A lower bound from overlapping impurity models for heptacene in the Hubbard model

The molecule is C₃₀H₁₈, with the SMILES c1ccc2cc3cc4cc5cc6cc7ccccc7cc6cc5cc4cc3cc2c1. Its 30 carbons, numbered in that order, have one π orbital each, and the 36 bonds are 1–2–…–30, 1–30, 4–29, 6–27, 8–25, 10–23, 12–21 and 14–19. The Hamiltonian is H = −t Σ hᵢⱼ + U Σ nᵢ↑nᵢ↓, where hᵢⱼ = Σσ (c†ᵢσ cⱼσ + h.c.) hops along a bond. Here t = 1 and U = 1.5, so energies are in units of t.

We bound E₀, the lowest energy of this finite lattice model with 30 π electrons, by writing H as small impurity models plus free electrons.

Bounds are rounded outwards (lower ones down, upper ones up). Gaps and their percentages come from the printed numbers.

The Hückel levels are ±2.524, ±2.414, ±2.236, ±2, ±1.718, ±1.524, ±1.414 (twice), ±1.236, ±1.134, ±1 (twice), ±0.718, ±0.414 and ±0.134, so 30 free electrons close a shell below a gap of 0.268. The best determinant found, which breaks spin symmetry with |n↑ − n↓| up to 0.27, gives −30.542 and a matrix-product state of bond dimension 320 gives E₀ ≤ −31.633. The difference, 1.091, serves as the correlation energy.

Let P be the spin-summed density matrix of free electrons at a temperature τ. For τ = 0.5, the best of seven tried for single atoms, the chemical potential is 0.00 and the occupations, each rounded from its full value, are 1.99, 1.98 (×2), 1.96, 1.94, 1.91, 1.89 (×2), 1.84, 1.81, 1.76 (×2), 1.62, 1.39, 1.13, 0.87, 0.61, 0.38, 0.24 (×2), 0.19, 0.16, 0.11 (×2), 0.09, 0.06, 0.04, 0.02 (×2) and 0.01. In P, atom i is tied to just one other orbital, its bath fᵢ ∝ Σ Pᵢⱼcⱼ over j ≠ i. Since 1.5n↑n↓ = 0.75(n − 1)² + 0.75(n − 1), we take from H, for each atom, the two-orbital piece 0.75(nᵢ − 1)² − vΣσ(c†ᵢσfᵢσ + h.c.), with fᵢ normalized. What remains has no interaction, and the lowest energies of all the parts add up to a lower bound, although the fᵢ overlap. A piece's lowest energy is 0.375 − √(0.140625 + 4v²). Below, fᵢ is row i of 100P, rounded and without its smallest entries, for the first of the equivalent atoms; v is tuned; and the slack is the piece's mean in the symmetry-averaged trial state less its bound.

atoms | fᵢ ∝ | v | energy ≥ | slack
1, 2, 16, 17 | 58c₃₀ + 56c₂ − 15c₄ − 7c₂₈ + 4c₆ | 0.47 | −0.6371 | 0.045
3, 15, 18, 30 | 58c₂ + 51c₄ − 17c₃₀ − 7c₆ − 3c₂₈ | 0.43 | −0.5633 | 0.052
4, 14, 19, 29 | 52c₅ + 51c₃ + 46c₂₉ − 15c₁ − 12c₂₇ − 7c₇ + 3c₂₅ | 0.62 | −0.9205 | 0.041
5, 13, 20, 28 | 52c₄ + 52c₆ − 15c₂₈ − 7c₂ − 7c₈ − 4c₂₆ − 3c₃₀ | 0.35 | −0.4192 | 0.082
6, 12, 21, 27 | 52c₅ + 52c₇ + 45c₂₇ − 12c₂₅ − 12c₂₉ − 7c₃ − 7c₉ + 4c₁ + 3c₂₃ | 0.6 | −0.8823 | 0.040
7, 11, 22, 26 | 52c₆ + 52c₈ − 15c₂₆ − 7c₄ − 7c₁₀ − 4c₂₄ − 4c₂₈ | 0.35 | −0.4192 | 0.090
8, 10, 23, 25 | 52c₇ + 52c₉ + 45c₂₅ − 12c₂₃ − 12c₂₇ − 7c₅ − 7c₁₁ + 3c₂₁ + 3c₂₉ | 0.56 | −0.8062 | 0.044
9, 24 | 52c₈ + 52c₁₀ − 15c₂₄ − 7c₆ − 7c₁₂ − 4c₂₂ − 4c₂₆ | 0.35 | −0.4192 | 0.091

The 30 pieces add up to at least −19.4296. H's one-body matrix less theirs has eigenvalues e = ±1.400, ±1.236, ±1.056, ±0.836, ±0.598, ±0.549, ±0.427, ±0.375, ±0.296, ±0.167, ±0.155, ±0.075, ±0.025, ±0.019 and ±0.0002, and the remainder is Σ e(n − 1) over those orbitals. With 30 electrons Σ e(n − 1) is at least −14.429, so E₀ ≥ −14.429 − 19.4296 = −33.8586. The 30 pieces' slacks add up to 1.758, which is 79% of the 2.2256 between this and the upper bound. The pieces take so much hopping that the gap at the Fermi level shrinks from 0.268 to almost nothing in the remainder.

With P unrounded, τ sets how far the baths reach. A piece can also be a bond with its baths (orthogonalized to it and each other), any one-body terms and tuned shares of U. Each bound is found and verified in about 0.5 s for atoms and 2.5 s for bonds, and gaps are shares of the correlation energy.

τ | neighbours' share of Σ Pᵢⱼ², i ≠ j | E₀ ≥ from 30 atoms | gap | E₀ ≥ from 36 bonds | gap
0.1 | 86% | −34.581 | 270% | −32.960 | 122%
0.2 | 88% | −34.043 | 221% | −32.823 | 109%
0.3 | 91% | −33.760 | 195% | −32.716 | 99%
0.5 | 95% | −33.758 | 195% | −32.639 | 92%
0.7 | 97% | −34.070 | 223% | −32.724 | 100%
1 | 99% | −34.507 | 263% | −32.871 | 113%
2 | 99.9% | −35.056 | 314% | −33.069 | 132%

At τ = 0.5, the 54 connected triples with their baths (up to six orbitals, 81 s) give E₀ ≥ −32.156, a gap of 48%. Without baths, the bounds and gaps are −41.768 (929%) for atoms, −39.360 (708%) for bonds, −36.273 (425%) for triples and −34.137 (230%) for connected sets of four. At best, −32.156 ≤ E₀ ≤ −31.633. At other U, the best of those temperatures give:

U | best determinant | E₀ ≤ | τ | E₀ ≥ from atoms | gap | τ | E₀ ≥ from bonds | gap
0.5 | −38.017 | −38.140 | 0.2 | −38.671 | 432% | 0.1 | −38.378 | 193%
1 | −34.267 | −34.762 | 0.3 | −36.036 | 257% | 0.3 | −35.413 | 132%
2 | −26.946 | −28.757 | 0.5 | −31.579 | 156% | 0.7 | −30.064 | 72%
4 | −16.529 | −19.798 | 1 | −24.759 | 152% | 1 | −21.783 | 61%
8 | −8.796 | −11.174 | 2 | −16.173 | 210% | 2 | −12.895 | 72%